Keeping one direction of a positive remainder for a quadratic-plus-sextic potential in two dimensions

(a) A particle in two dimensions has H = −∇² + V with V = r⁶/2 + r² (ħ²/2m = 1). E₀ is its lowest energy with angular momentum ℓ = 1. Compare V with a solvable potential, then improve that bound by the Cauchy–Schwarz inequality.
(b) As in (a), with ℓ = 2.
(c) As in (a), with ℓ = 3.

Bounds are rounded outwards (lower ones down, upper ones up). Percentages come from the rounded numbers as printed.

(a) Writing ψ = re^(iθ)f(r) makes f a radial function in 4 dimensions, with ∇²f = f″ + 3f′/r and weight r³.

With the harmonic potential V₀ = 25r²/4, H₀ has levels eₙ = (5/2)(4n + 4). It has φ = e^(−5r²/4) at energy e₀ = 10 and a gap Δ = 10 above it. The remainder P = V − V₀ + 33/5 is nonnegative,
  V − V₀ + 33/5 = r⁶/2 − 21r²/4 + 33/5 = (1/2)r²(r² − 2)² + 2(r² − 29/16)² + 19/640 ≥ 0
and dropping it gives E₀ ≥ 10 − 33/5 = 17/5.

Keep instead P ≥ |Pφ⟩⟨Pφ|/⟨P⟩ and H₀ ≥ e₀ + Δ(1 − |φ⟩⟨φ|). Their sum exceeds e₀ by at least the lower eigenvalue δ of a 2 × 2 matrix on the span of φ and Pφ, with trace Δ + ⟨P²⟩/⟨P⟩ and determinant Δ⟨P⟩. Averaging over the normalized φ², ⟨rⁿ⁺²⟩/⟨rⁿ⟩ = (n + 4)/5, so ⟨r²⟩ = 4/5, ⟨r⁴⟩ = 24/25, ⟨r⁶⟩ = 192/125, ⟨r⁸⟩ = 384/125 and ⟨r¹²⟩ = 64512/3125. Then
  ⟨P⟩ = ⟨r⁶/2 − 21r²/4 + 33/5⟩ = 96/125 − 21/5 + 33/5 = 396/125
  ⟨P²⟩ = ⟨r¹²/4 − 21r⁸/4 + 33r⁶/5 + 441r⁴/16 − 693r²/10 + 1089/25⟩ = 16128/3125 − 2016/125 + 6336/625 + 1323/50 − 1386/25 + 1089/25 = 85941/6250
  trace = 10 + (85941/6250)/(396/125) = 31549/2200 and determinant = 792/25
so E₀ ≥ 17/5 + δ = 17/5 + 31549/4400 − √((31549/4400)² − 792/25) > 6.128. From above, φ itself gives E₀ ≤ 17/5 + 396/125 = 821/125 = 6.568.

Take f = (1 + r²)φ with φ = e^(−3r²/2), so that f′/φ = −3r³ − r. Averaging over the normalized φ², ⟨rⁿ⁺²⟩/⟨rⁿ⟩ = (n + 4)/6, so ⟨r²⟩ = 2/3, ⟨r⁴⟩ = 2/3, ⟨r⁶⟩ = 8/9, ⟨r⁸⟩ = 40/27 and ⟨r¹⁰⟩ = 80/27. Then
  norm = ⟨r⁴ + 2r² + 1⟩ = 2/3 + 4/3 + 1 = 3
  kinetic = ⟨9r⁶ + 6r⁴ + r²⟩ = 8 + 4 + 2/3 = 38/3
  potential = ⟨r¹⁰/2 + r⁸ + 3r⁶/2 + 2r⁴ + r²⟩ = 40/27 + 40/27 + 4/3 + 4/3 + 2/3 = 170/27
and E₀ ≤ (38/3 + 170/27)/3 = 512/81 < 6.321.

So 6.128 ≤ E₀ ≤ 6.321, a gap of 3.1% of the height above the bottom of the well. Numerically (uncertified) E₀ ≈ 6.2978. On the same scale the lower bounds 3.400 and 6.128 miss it by 46% and 2.7%, and the upper bounds 6.568 and 6.321 by 4.3% and 0.37%. The projection recovers 94% of what dropping P lost.

(b) Writing ψ = r²e^(2iθ)f(r) makes f a radial function in 6 dimensions, with ∇²f = f″ + 5f′/r and weight r⁵.

With the harmonic potential V₀ = 9r², H₀ has levels eₙ = 3(4n + 6). It has φ = e^(−3r²/2) at energy e₀ = 18 and a gap Δ = 12 above it. The remainder P = V − V₀ + 25/2 is nonnegative,
  V − V₀ + 25/2 = r⁶/2 − 8r² + 25/2 = (1/2)r²(r² − 2)² + 2(r² − 5/2)² ≥ 0
and dropping it gives E₀ ≥ 18 − 25/2 = 11/2.

Averaging over the normalized φ², ⟨rⁿ⁺²⟩/⟨rⁿ⟩ = (n + 6)/6, so ⟨r²⟩ = 1, ⟨r⁴⟩ = 4/3, ⟨r⁶⟩ = 20/9, ⟨r⁸⟩ = 40/9 and ⟨r¹²⟩ = 2240/81. Then
  ⟨P⟩ = ⟨r⁶/2 − 8r² + 25/2⟩ = 10/9 − 8 + 25/2 = 101/18
  ⟨P²⟩ = ⟨r¹²/4 − 8r⁸ + 25r⁶/2 + 64r⁴ − 200r² + 625/4⟩ = 560/81 − 320/9 + 250/9 + 256/3 − 200 + 625/4 = 13193/324
  trace = 12 + (13193/324)/(101/18) = 35009/1818 and determinant = 202/3
so E₀ ≥ 11/2 + δ = 11/2 + 35009/3636 − √((35009/3636)² − 202/3) > 10.09. From above, φ itself gives E₀ ≤ 11/2 + 101/18 = 100/9 < 11.12.

Take f = (1 + r²)φ with φ = e^(−3r²/2), so that f′/φ = −3r³ − r. With ⟨r¹⁰⟩ = 280/27 as well,
  norm = ⟨r⁴ + 2r² + 1⟩ = 4/3 + 2 + 1 = 13/3
  kinetic = ⟨9r⁶ + 6r⁴ + r²⟩ = 20 + 8 + 1 = 29
  potential = ⟨r¹⁰/2 + r⁸ + 3r⁶/2 + 2r⁴ + r²⟩ = 140/27 + 40/9 + 10/3 + 8/3 + 1 = 449/27
and E₀ ≤ (29 + 449/27)/(13/3) = 1232/117 < 10.53.

So 10.09 ≤ E₀ ≤ 10.53, a gap of 4.2% of the height above the bottom of the well. Numerically (uncertified) E₀ ≈ 10.416. On the same scale the lower bounds 5.50 and 10.09 miss it by 47% and 3.1%, and the upper bounds 11.12 and 10.53 by 6.8% and 1.1%. The projection recovers 93% of what dropping P lost.

(c) Writing ψ = r³e^(3iθ)f(r) makes f a radial function in 8 dimensions, with ∇²f = f″ + 7f′/r and weight r⁷.

With the harmonic potential V₀ = 9r², H₀ has levels eₙ = 3(4n + 8). It has φ = e^(−3r²/2) at energy e₀ = 24 and a gap Δ = 12 above it. The remainder P = V − V₀ + 25/2 is nonnegative,
  V − V₀ + 25/2 = r⁶/2 − 8r² + 25/2 = (1/2)r²(r² − 2)² + 2(r² − 5/2)² ≥ 0
and dropping it gives E₀ ≥ 24 − 25/2 = 23/2.

Averaging over the normalized φ², ⟨rⁿ⁺²⟩/⟨rⁿ⟩ = (n + 8)/6, so ⟨r²⟩ = 4/3, ⟨r⁴⟩ = 20/9, ⟨r⁶⟩ = 40/9, ⟨r⁸⟩ = 280/27 and ⟨r¹²⟩ = 2240/27. Then
  ⟨P⟩ = ⟨r⁶/2 − 8r² + 25/2⟩ = 20/9 − 32/3 + 25/2 = 73/18
  ⟨P²⟩ = ⟨r¹²/4 − 8r⁸ + 25r⁶/2 + 64r⁴ − 200r² + 625/4⟩ = 560/27 − 2240/27 + 500/9 + 1280/9 − 800/3 + 625/4 = 905/36
  trace = 12 + (905/36)/(73/18) = 2657/146 and determinant = 146/3
so E₀ ≥ 23/2 + δ = 23/2 + 2657/292 − √((2657/292)² − 146/3) > 14.757. From above, φ itself gives E₀ ≤ 23/2 + 73/18 = 140/9 < 15.556.

Take f = (1 + 3r²/2)φ with φ = e^(−7r²/4), so that f′/φ = −21r³/4 − r/2. Averaging over the normalized φ², ⟨rⁿ⁺²⟩/⟨rⁿ⟩ = (n + 8)/7, so ⟨r²⟩ = 8/7, ⟨r⁴⟩ = 80/49, ⟨r⁶⟩ = 960/343, ⟨r⁸⟩ = 1920/343 and ⟨r¹⁰⟩ = 30720/2401. Then
  norm = ⟨9r⁴/4 + 3r² + 1⟩ = 180/49 + 24/7 + 1 = 397/49
  kinetic = ⟨441r⁶/16 + 21r⁴/4 + r²/4⟩ = 540/7 + 60/7 + 2/7 = 86
  potential = ⟨9r¹⁰/8 + 3r⁸/2 + 11r⁶/4 + 3r⁴ + r²⟩ = 34560/2401 + 2880/343 + 2640/343 + 240/49 + 8/7 = 87704/2401
and E₀ ≤ (86 + 87704/2401)/(397/49) < 15.124.

So 14.757 ≤ E₀ ≤ 15.124, a gap of 2.4% of the height above the bottom of the well. Numerically (uncertified) E₀ ≈ 15.0761. On the same scale the lower bounds 11.500 and 14.757 miss it by 24% and 2.1%, and the upper bounds 15.556 and 15.124 by 3.2% and 0.32%. The projection recovers 91% of what dropping P lost.